Temple's inequality for a Coulomb-plus-linear potential in three dimensions

(a) A particle in three dimensions has H = −∇² + V with V = r/4 − 1/r (ħ²/2m = 1). E₀ is its lowest energy. Enclose E₀ from the mean and variance of H in simple states, with a proved bound on the next level.
(b) As in (a), with V = r − 1/r.
(c) As in (a), with V = 9r − 1/r.

Bounds are rounded outwards (lower ones down, upper ones up), ρ is rounded down, and energy variances are rounded up. Gaps and percentages come from the rounded numbers as printed.

(a) The ground state has no node, so work among radial states. Here ∇²ψ = ψ″ + 2ψ′/r, with weight r².

Let E₁ be the next level in this sector. The Coulomb potential V₀ = −3/r has levels eₙ = −9/(4(n + 1)²). Since
  r(V − V₀ − 7/5) = r²/4 − 7r/5 + 2 = (1/4)(r − 14/5)² + 1/25 ≥ 0
min–max gives E₁ ≥ −9/16 + 7/5 = 67/80.

If E₁ ≥ ρ, then (H − E₀)(H − ρ) ≥ 0, so a state of mean energy η < ρ and variance σ² gives Temple's bounds η − σ²/(ρ − η) ≤ E₀ ≤ η. Take ρ = 5/6.

For ψ = φ = e^(−2r/3), (H + 4/9)ψ = (r/4 + 1/(3r))φ. Averaging over the normalized φ², ⟨rⁿ⁺¹⟩/⟨rⁿ⟩ = 3(n + 3)/4, so ⟨1/r²⟩ = 8/9, ⟨1/r⟩ = 2/3, ⟨r⟩ = 9/4 and ⟨r²⟩ = 27/4. Then
  (ψ, (H + 4/9)ψ) = ⟨r/4 + 1/(3r)⟩ = 9/16 + 2/9 = 113/144
  ‖(H + 4/9)ψ‖² = ⟨r²/16 + 1/6 + 1/(9r²)⟩ = 27/64 + 1/6 + 8/81 = 3563/5184
so η = −4/9 + 113/144 = 49/144 and σ² = 3563/5184 − (113/144)² < 0.0716. Thus E₀ ≥ 49/144 − 0.0716/(5/6 − 49/144) > 0.195.

So 0.195 ≤ E₀ ≤ 0.341, a gap of 24% of the kinetic energy (0.611). Numerically (uncertified) E₀ ≈ 0.2890. On the same scale the lower bound misses it by 15%, and the upper by 8.5%. With the numerical E₁ ≈ 1.225 for ρ, this state would give about 0.2593 (uncertified).

(b) The Coulomb potential V₀ = −4/r has levels eₙ = −4/(n + 1)². Since
  r(V − V₀ − 24/7) = r² − 24r/7 + 3 = (r − 12/7)² + 3/49 ≥ 0
min–max gives E₁ ≥ −1 + 24/7 = 17/7.

Take ρ = 17/7.

For ψ = φ = e^(−r), (H + 1)ψ = (r + 1/r)φ. Averaging over the normalized φ², ⟨rⁿ⁺¹⟩/⟨rⁿ⟩ = (n + 3)/2, so ⟨1/r²⟩ = 2, ⟨1/r⟩ = 1, ⟨r⟩ = 3/2 and ⟨r²⟩ = 3. Then
  (ψ, (H + 1)ψ) = ⟨r + 1/r⟩ = 3/2 + 1 = 5/2
  ‖(H + 1)ψ‖² = ⟨r² + 2 + 1/r²⟩ = 3 + 2 + 2 = 7
so η = −1 + 5/2 = 3/2 and σ² = 7 − (5/2)² = 3/4. Thus E₀ ≥ 3/2 − (3/4)/(17/7 − 3/2) = 9/13 > 0.692.

For ψ = (1 + r)φ with φ = e^(−3r/2), (H − 1)ψ = (r² − 9r/4 + 7/4)φ. Averaging over the normalized φ², ⟨rⁿ⁺¹⟩/⟨rⁿ⟩ = (n + 3)/3, so ⟨r⟩ = 1, ⟨r²⟩ = 4/3, ⟨r³⟩ = 20/9 and ⟨r⁴⟩ = 40/9. Then
  ‖ψ‖² = ⟨r² + 2r + 1⟩ = 4/3 + 2 + 1 = 13/3
  (ψ, (H − 1)ψ) = ⟨r³ − 5r²/4 − r/2 + 7/4⟩ = 20/9 − 5/3 − 1/2 + 7/4 = 65/36
  ‖(H − 1)ψ‖² = ⟨r⁴ − 9r³/2 + 137r²/16 − 63r/8 + 49/16⟩ = 40/9 − 10 + 137/12 − 63/8 + 49/16 = 151/144
so η = 1 + (65/36)/(13/3) = 17/12 and σ² = (151/144)/(13/3) − (5/12)² = 8/117. Thus E₀ ≥ 17/12 − (8/117)/(17/7 − 17/12) = 5963/4420 > 1.349.

So 1.349 ≤ E₀ ≤ 1.417, a gap of 5.8% of the kinetic energy (1.17). Numerically (uncertified) E₀ ≈ 1.3979. On the same scale the lower bounds 0.692 and 1.349 miss it by 60% and 4.2%, and the upper bounds 1.500 and 1.417 by 8.7% and 1.6%. With the numerical E₁ ≈ 3.475 for ρ, the last state would give about 1.3834 (uncertified).

(c) The Coulomb potential V₀ = −8/r has levels eₙ = −16/(n + 1)². Since
  r(V − V₀ − 63/4) = 9r² − 63r/4 + 7 = 9(r − 7/8)² + 7/64 ≥ 0
min–max gives E₁ ≥ −4 + 63/4 = 47/4.

Take ρ = 47/4.

For ψ = φ = e^(−2r), (H + 4)ψ = (9r + 3/r)φ. Averaging over the normalized φ², ⟨rⁿ⁺¹⟩/⟨rⁿ⟩ = (n + 3)/4, so ⟨1/r²⟩ = 8, ⟨1/r⟩ = 2, ⟨r⟩ = 3/4 and ⟨r²⟩ = 3/4. Then
  (ψ, (H + 4)ψ) = ⟨9r + 3/r⟩ = 27/4 + 6 = 51/4
  ‖(H + 4)ψ‖² = ⟨81r² + 54 + 9/r²⟩ = 243/4 + 54 + 72 = 747/4
so η = −4 + 51/4 = 35/4 and σ² = 747/4 − (51/4)² = 387/16. Thus E₀ ≥ 35/4 − (387/16)/(47/4 − 35/4) = 11/16 > 0.68.

For ψ = (1 + 3r)φ with φ = e^(−3r), (H − 8)ψ = (27r² − 42r + 16 − 1/r)φ. Averaging over the normalized φ², ⟨rⁿ⁺¹⟩/⟨rⁿ⟩ = (n + 3)/6, so ⟨1/r²⟩ = 18, ⟨1/r⟩ = 3, ⟨r⟩ = 1/2, ⟨r²⟩ = 1/3, ⟨r³⟩ = 5/18 and ⟨r⁴⟩ = 5/18. Then
  ‖ψ‖² = ⟨9r² + 6r + 1⟩ = 3 + 3 + 1 = 7
  (ψ, (H − 8)ψ) = ⟨81r³ − 99r² + 6r + 13 − 1/r⟩ = 45/2 − 33 + 3 + 13 − 3 = 5/2
  ‖(H − 8)ψ‖² = ⟨729r⁴ − 2268r³ + 2628r² − 1398r + 340 − 32/r + 1/r²⟩ = 405/2 − 630 + 876 − 699 + 340 − 96 + 18 = 23/2
so η = 8 + (5/2)/7 = 117/14 and σ² = (23/2)/7 − (5/14)² = 297/196. Thus E₀ ≥ 117/14 − (297/196)/(47/4 − 117/14) = 1503/190 > 7.91.

So 7.91 ≤ E₀ ≤ 8.36, a gap of 11% of the kinetic energy (4.05). Numerically (uncertified) E₀ ≈ 8.281. On the same scale the lower bounds 0.68 and 7.91 miss it by 188% and 9.2%, and the upper bounds 8.75 and 8.36 by 12% and 2.0%. With the numerical E₁ ≈ 16.45 for ρ, the last state would give about 8.170 (uncertified).